The ground-state spin of spins 2 on a 7-site fragment of the face-centred cubic lattice

All 7 sites have spin s = 2. H = Σ J Sᵢ·Sⱼ over 10 bonds:
J = 1 on 1–2, 1–3, 1–7, 2–4, 2–7, 3–4, 3–7, 4–5, 4–6, 4–7
Without diagonalizing, which total spin from 0 to 14 has the least energy E(S)? M is the total Sᶻ.

Bounds are rounded outwards (lower ones down, upper ones up). Differences and the percentage come from the printed bounds.

Lieb–Mattis fails on the loop 1–2–7–1, with its 3 antiferromagnetic bonds. A best collinear state turns 2, 3, 5, 6 down and frustrates 1–7, 4–7, for an energy −40 + 2×8 = −24 and |M| = 2. Others tie with it at |M| = 6.

S(A) sums the spins on the sites A, and a ⊗ b → c gives the sizes of two spins and of their sum. In a coupled state Sᵢ acts as gᵢS(A) (projection theorem), with g = 1 at first. Joining A to B adds the energy K times the product S(A)·S(B), where K = Σ J gᵢgⱼ over the bonds between them:
  Align S(2,3) to 4: g = 1/2.
  Align S(5,6) to 4: g = 1/2.
  S(2,3) with S₇, 4 ⊗ 2 → 4: product (20 − 20 − 6)/2 = −3, K = 2×1×(1/2) = 1, energy −3; g scales by (20 − 3)/20 = 17/20 and 3/20.
  S₁ with S(2,3,7), 2 ⊗ 4 → 2: product (6 − 6 − 20)/2 = −10, K = 2×1×(17/40) + 1×(3/20) = 1, energy −10; g scales by (6 − 10)/6 = −2/3 and 5/3.
  S(1,2,3,7) with S(5,6), 2 ⊗ 4 → 6: product (42 − 6 − 20)/2 = 8, K = 0, energy 0; g scales by (6 + 8)/42 = 1/3 and 2/3.
  S(1,2,3,5,6,7) with S₄, 6 ⊗ 2 → 4: product (20 − 42 − 6)/2 = −14, K = 2×1×(17/72) + 2×1×(1/3) + 1×(1/12) = 11/9, energy −154/9.
So min E ≤ −3 − 10 − 154/9 = −271/9, with S = 4. A matrix-product state certifies E(4) ≤ −30.582. Any sector with a lower bound above that is out.

Split H − 5M into solvable pieces, whose minima add up to a lower bound. M′ is a piece's own M:
  0.5 S₁·S(2,3) − 2M′ is least at 2 ⊗ 4 → 3: 0.5×(−7) − 2×3 = −9.5
  0.25 S₄·S(2,3) is least at 2 ⊗ 4 → 2: 0.25×(−10) = −2.5
  0.65 S₄·S(5,6) − 2M′ is least at 2 ⊗ 4 → 3: 0.65×(−7) − 2×3 = −10.55
  0.1 S₄·S(2,5,6) − 0.5M′ is least at 2 ⊗ 6 → 4: 0.1×(−14) − 0.5×4 = −3.4; likewise S₄·S(3,5,6)
  0.15 S₄·S(2,3,5,6) is least at 2 ⊗ 8 → 6: 0.15×(−18) = −2.7
  0.25 S(1,2,7)² − 1.5M′ is least at spin 2: 0.25×6 − 1.5×2 = −1.5; likewise S(1,3,7)²
  0.25 S(2,4,7)² − M′ is least at spin 1: 0.25×2 − 1×1 = −0.5; likewise S(3,4,7)²
Bonds in several pieces get their full J: 2×0.5 = 1 on 1–2, 1–7, 2–7, 4–7; 0.5 + 0.25 + 0.15 + 0.1 = 1 on 2–4; 0.65 + 0.15 + 2×0.1 = 1 on 4–5 (and bonds equivalent by symmetry). The pieces' fields total 2 + 2×1.5 = 5 on 1; 2 + 1.5 + 1 + 0.5 = 5 on 2, 3; 2 + 2×1 + 2×0.5 = 5 on 4; 2 + 2×0.5 = 3 on 5, 6; 2×1.5 + 2×1 = 5 on 7. The field missing on single spins costs at most 2×2×2 = 8. Subtract the squares' s(s+1) terms, 18. The sum is −9.5 − 2.5 − 10.55 − 2×3.4 − 2.7 − 2×1.5 − 2×0.5 − 8 − 18 = −62.05, so at M = S, E(S) ≥ −62.05 + 5S. That reaches −30.582 at S ≈ 6.29, and excludes S ≥ 7.

A moment bound minimizes ⟨H⟩ requiring only ⟨O†O⟩ ≥ 0 for spin polynomials O of a given degree (at degree 3, scalars and vectors on connected sites), and that S² acts as S(S+1) in the moments used. Optimality adds two facts about a sector's lowest state: ⟨[H, Sᵢ·Sⱼ×Sₖ]⟩ = 0, and ⟨[O, [H, O]]⟩ ≥ 0 for O = Σ c Sᵢ·Sⱼ. Certified bounds on E(S) (costs are for S = 4), with a dash where one wasn't run:
S | multiplets | degree 1 (12 moments, <0.1 s) ≥ | degree 2 (111, <0.1 s) ≥ | + optimality (111, <0.1 s) ≥ | + degree 3 (412, 0.3 s) ≥ | trial ≤
0 | 260 | −30.001 | – | – | – | –
1 | 735 | −33.465 | −27.187 | – | – | –
2 | 1085 | −36.001 | −29.140 | – | – | –
3 | 1260 | −37.971 | −30.432 | −30.420 | −30.406 | −30.405
4 | 1260 | −38.909 | −30.599 | −30.590 | −30.583 | −30.582
5 | 1120 | −38.833 | −29.702 | −29.697 | −29.692 | −29.691
6 | 895 | −37.750 | −27.770 | – | – | –
The spins not listed are already excluded.

Degree 1 removes S = 0; degree 2 removes S = 1, 2, 3, 5 and 6. E(4) is enclosed to 0.001 (0.0033% of 30.582). So the ground state has S = 4, and not the collinear 2 or 6. The lowest level of another spin lies between −30.406 + 30.582 = 0.176 and −30.405 + 30.583 = 0.178 higher. In H − hM, no higher spin crosses before h = −29.692 + 30.582 = 0.89.

Uncertified mean ⟨Sᶻᵢ⟩ at M = S = 4 in the last relaxation (trial state in brackets): −1.47 (−1.47) on {1}, 1.41 (1.41) on {2,3}, −1.59 (−1.59) on {4}, 1.88 (1.88) on {5,6}, 0.50 (0.50) on {7}. Over all sites they add up to M, apart from rounding.